The monomer–dimer gas on the NiAs net with two types of bond

The infinite NiAs net has sites A, B, C and D in each cell (r₁,r₂,r₃). With a bare letter meaning cell 0, the bonds of type 1 are the translates of A–B, A–B(1,0,0), A–B(0,1,0), A–D(0,0,−1), A–D(1,0,−1) and A–D(0,1,−1); those of type 2 are the translates of B–C, B–C(1,0,0), B–C(0,1,0), C–D, C–D(−1,0,0) and C–D(0,−1,0). Dimers cover bonds, no two sharing a site, with activity 3z on type 1 and z on type 2, where z = 1/4. Bound the pressure p = lim (ln Z)/N per site.

Bounds are rounded outwards (lower ones down, upper ones up). Gaps and percentages come from the printed numbers.

By Heilmann–Lieb the matching polynomial's roots are real, with squares x ≤ 4×15 = 60, as a path continues along bonds of total weight at most 15. So p is the mean of g(x) = ½ ln(1 + (1/4)x), whose derivatives alternate in sign. By Godsil, ⟨xᵏ⟩ counts closed walks of length 2k on the tree of self-avoiding paths, each outward step weighted by its activity over z.

From A, the paths of 1, 2, … steps weigh 18, 162, 1890, 16470, 188730, and the closed walks of 2, 4, … steps 18, 18² + 6×3×9 = 486, 18³ + 2×18×162 + 6×3×9² + 1890 = 15012, then 498474 and 17316396.
From B or D, the paths of 1, 2, … steps weigh 12, 150, 1380, 15750, 139260, and the closed walks of 2, 4, … steps 12, 12² + 3×3×15 + 3×5 = 294, 12³ + 2×12×150 + 3×3×15² + 3×5² + 1380 = 8808, then 288906 and 9976872.
From C, the paths of 1, 2, … steps weigh 6, 66, 870, 7830, 89790, and the closed walks of 2, 4, … steps 6, 6² + 6×11 = 102, 6³ + 2×6×66 + 6×11² + 870 = 2604, then 79338 and 2637348.
With twelve rings of 4 bonds per cell, of total weight 300, the mean first departs from that on the tree of all non-reversing paths at k = 4: 289506 − 8×300/4 = 288906.

For k = 0, 1, …, the moments mₖ = ⟨xᵏ⟩ begin 1, 12, 294, 8808, 288906, 9976872, 356229420, 13021566528. The means of (60 − x)xᵏ begin 48, 426, 8832, 239574, 7357488, 242382900.

A Gauss, Radau or Lobatto rule replaces the spectrum by a few weighted nodes with the same moments up to order K, fixing none, one or both ends of x's range as nodes. The others are the roots of a polynomial that is orthogonal under the weight which vanishes at those ends. The rule integrates a Hermite interpolant of g, whose remainder has one sign, so rules with a node at 0 give lower bounds and the others upper bounds.
K = 1: Lobatto gives (4/5) g(0) + (1/5) g(60), so p ≥ 0.277.
   Gauss gives g(12), so p ≤ 0.694.
K = 2: Radau gives (25/49) g(0) + (24/49) g(49/2), so p ≥ 0.480.
   Radau gives (384/409) g(71/8) + (25/409) g(60) ≈ 0.549 + 0.085, so p ≤ 0.634.
K = 3: Lobatto gives 0.4575 g(0) + 0.5233 g(1472/71) + (107/5576) g(60) ≈ 0 + 0.4767 + 0.0266, so p ≥ 0.503.
   Gauss, from the roots of 5x² − 176x + 642, gives 0.7079 g((88 − √4534)/5) + 0.2921 g((88 + √4534)/5) ≈ 0.2512 + 0.3171, so p ≤ 0.569.
K = 4: Radau, from the roots of 107x² − 4874x + 40875, gives (923/2725) g(0) + 0.46154 g(11.08) + 0.19974 g(34.47) ≈ 0 + 0.306 + 0.226, so p ≥ 0.532.
   Radau, from the roots of 449x² − 14328x + 44545, gives 0.66596 g(3.491) + 0.32828 g(28.42) + 0.0057596 g(60) ≈ 0.2089 + 0.3435 + 0.0080, so p ≤ 0.561.
K = 5: Lobatto, from the roots of 133635x² − 5657624x + 42142403, gives 0.3136 g(0) + 0.45508 g(9.6470) + 0.2296 g(32.69) + 0.001762 g(60) ≈ 0 + 0.2792 + 0.2544 + 0.0024, so p ≥ 0.536.
   Gauss, from the roots of 2769x³ − 156388x² + 2122801x − 3884892, gives 0.5432 g(2.161) + 0.31246 g(17.760) + 0.14434 g(36.557) ≈ 0.1173 + 0.2646 + 0.1672, so p ≤ 0.550.

Gaps are relative to the last row's midpoint, p ≈ 0.544, and K = 9 is skipped.
K | p ≥ | p ≤ | gap/p
6 | 0.5415 | 0.5477 | 1.1%
7 | 0.5422 | 0.5453 | 0.57%
8 | 0.5434 | 0.5449 | 0.28%
10 | 0.54390 | 0.54425 | 0.064%
These rules and 10 exact moments took 1 s. The Mayer series begins 3/2 − 147/32 + 367/16 − 144453/1024 ≈ −121.2, with growing terms. At K = 8, knowing only x ≤ 120 gives p ≤ 0.5451, and having no ceiling p ≤ 0.5453, which multiply the gap by 1.1 and 1.3.

The covered share of the sites is ρ = ⟨zx/(1 + zx)⟩. Its derivatives in x alternate too, and the rules without the top node are Padé approximants. These are the first few.
ρ ≤ 12z/(1 + 12z) = 0.7500
ρ ≥ 24z/(2 + 49z) ≥ 0.4210
ρ ≤ (60z + 642z²)/(5 + 176z + 642z²) ≤ 0.6186
ρ ≥ (1284z + 27030z²)/(107 + 4874z + 40875z²) ≥ 0.5181
ρ ≤ (33228z + 1062570z² + 3884892z³)/(2769 + 156388z + 2122801z² + 3884892z³) ≤ 0.5757
K = 10 gives 0.5554 ≤ ρ ≤ 0.5578. The Bethe approximation, which ignores rings, gives p ≈ 0.54363, and that lies 0.050% of p below the lower bound.